TM gap above band 3 of a hexagonal photonic crystal of round rods, with plane group p6mm

Light in the plane of an infinite crystal obeys −∇²E = (2πν)² εE, for the field perpendicular to the plane, where ν is 1 over the vacuum wavelength. The cell is spanned by two unit vectors 120° apart. With centres in fractional coordinates, ε = 6 in discs of radius 0.11 centred at (1/3, 2/3) and (2/3, 1/3); and ε = 1 elsewhere. Bound max ν₃(k) and min ν₄(k) over the Brillouin zone.

Bounds, including that on |k|, are rounded outwards (lower ones down, upper ones up). So are the percentages that bound gap/midgap, which come from the printed bounds on ν.

Wave vectors are listed in the reciprocal basis, so exp(2πi G·r) is periodic for integers G = (h, j), and |G|² = (4/3)[h² + hj + j²]. The discs fill f = 2×π×0.11²/(√3/2) ≈ 0.08779 of the cell. So ε has mean 1.439 and Fourier coefficients 5 × f F S, where F = 2J₁(x)/x at x = 2π|G| × radius, and S is the mean of exp(−2πi G·r) over the centres. These are the first few, with each entry calculated from unrounded values:

G | G² | x | F | S | coefficient
(1, 0) | 4/3 | 0.80 | 0.922 | −0.5 | −0.202
(1, 1) | 4 | 1.38 | 0.779 | 1 | 0.342
(2, 0) | 16/3 | 1.60 | 0.714 | −0.5 | −0.157
(2, 1) | 28/3 | 2.11 | 0.537 | −0.5 | −0.118
(3, 0) | 12 | 2.39 | 0.436 | 1 | 0.191
(2, 2) | 16 | 2.76 | 0.305 | 1 | 0.134
(3, 1) | 52/3 | 2.88 | 0.266 | −0.5 | −0.058

Write [g] for a function's matrix in the kept plane waves. Ritz's method, with [ε], gives upper bounds. By Cauchy–Schwarz, multiplication by a positive g is at least the operator that is [1/g]⁻¹ on those waves and 0 on the rest. Apply that to g = c − ε, with a constant c > 6. The omitted waves then decouple and see ε = c. So replacing [ε] by c − [1/g]⁻¹ gives lower bounds, so long as each omitted wave has |k + G|² ≥ cν².

Symmetry and time reversal leave 1/12 of the zone, a triangle with corners Γ = (0, 0), M = (1/2, 0) and K = (1/3, 1/3). There |k| ≤ 0.6667, so c = (least omitted |G| − 0.6667)²/1.11², rounded down, serves up to ν = 1.11. Where a coarse search puts the edges:

waves | next G² | c | ν₃ at Γ | ν₄ at M | time
13 | 16/3 | 2.19 | ≤ 0.924, no lower bound | ≤ 0.953, no lower bound | 4 ms
43 | 52/3 | 9.92 | [0.885, 0.899] | [0.903, 0.943] | 10 ms
121 | 48 | 31.8 | [0.8944, 0.8965] | [0.9334, 0.9364] | 37 ms
349 | 388/3 | 93 | [0.89578, 0.89613] | [0.93545, 0.93601] | 0.3 s

With 349 waves, the symmetry points and corners have:

k | vacuum ν² | ν₃ | ν₄
Γ | 0, 4/3 (×6) | [0.895, 0.897] | [1.042, 1.044]
M | 1/3 (×2), 1 (×2) | [0.751, 0.752] | [0.935, 0.937]
K | 4/9 (×3), 16/9 (×3) | [0.653, 0.654] | [1.036, 1.038]

The quadratic form is convex in k. So on a triangle, the top Ritz value in the centre's three lowest states is greatest at a corner, and bounds ν₃ from above. Five triangles give ν₃ ≤ 0.9119:

corners | its ν there
Γ, (1/8, 0), (1/12, 1/12) | 0.9119, 0.8754, 0.8703
(1/12, 1/12), (1/4, 0), (1/6, 1/6) | 0.8698, 0.8269, 0.7899
(1/8, 0), (1/4, 0), (1/12, 1/12) | 0.8744, 0.8210, 0.8695
(1/6, 1/6), M, K | 0.7907, 0.7934, 0.6666
(1/4, 0), M, (1/6, 1/6) | 0.8215, 0.7631, 0.8007

For ν₄, take the lower-bound form, replace it by its tangent in k at the centre, and add a large penalty, of rank three, on its own three lowest states there. The least eigenvalue is then at most ν₄², and concave in k, so it's least at a corner. Five triangles give ν₄ ≥ 0.9111:

corners | its ν there
Γ, (1/4, 0), (1/6, 1/6) | 1.0061, 0.9598, 0.9729
(1/6, 1/6), (1/3, 1/12), K | 0.9818, 0.9429, 1.0150
(1/4, 0), M, (1/6, 1/6) | 0.9590, 0.9111, 0.9724
(1/3, 1/12), (5/12, 1/6), K | 0.9386, 0.9775, 1.0227
(1/3, 1/12), M, (5/12, 1/6) | 0.9530, 0.9184, 0.9674

Now bisect the worst cell repeatedly, each half keeping its parent's bound if that is better.

triangles | max ν₃ ≤ | min ν₄ ≥ | gap/midgap ≥ | time
1 + 1 | 0.9996 | 0.8934 | not proved | 0.1 s
5 + 5 | 0.9119 | 0.9111 | not proved | 0.6 s
20 + 20 | 0.8962 | 0.9350 | 4.2% | 2.5 s
20 + 80 | 0.8962 | 0.9354 | 4.2% | 8.2 s

So 0.8962 < ν < 0.9354 has no TM mode. Conversely ν₃ ≥ 0.89578 at Γ and ν₄ ≤ 0.93601 at M, which encloses both edges and limits the ratio to 4.4%. Before rounding, the cutoff's uncertainty in those two levels makes up nearly all of the enclosures' combined width. Those two Ritz states hold 43% and 20% of their electric energy where ε = 6.

TE modes fill this gap: band 2 runs from below 0.558 at M to above 1.008 at Γ.

With 151 waves and other sizes:

radius | max ν₃ | min ν₄
0.095 | [0.917, 0.921] | [0.962, 0.965]
0.105 | [0.900, 0.904] | [0.943, 0.948]
0.115 | [0.888, 0.891] | [0.919, 0.925]
0.125 | [0.879, 0.881] | [0.892, 0.898]

Raising ε anywhere lowers every frequency, so 0.904 < ν < 0.919 stays free of TM modes even if each radius errs independently by up to 0.005.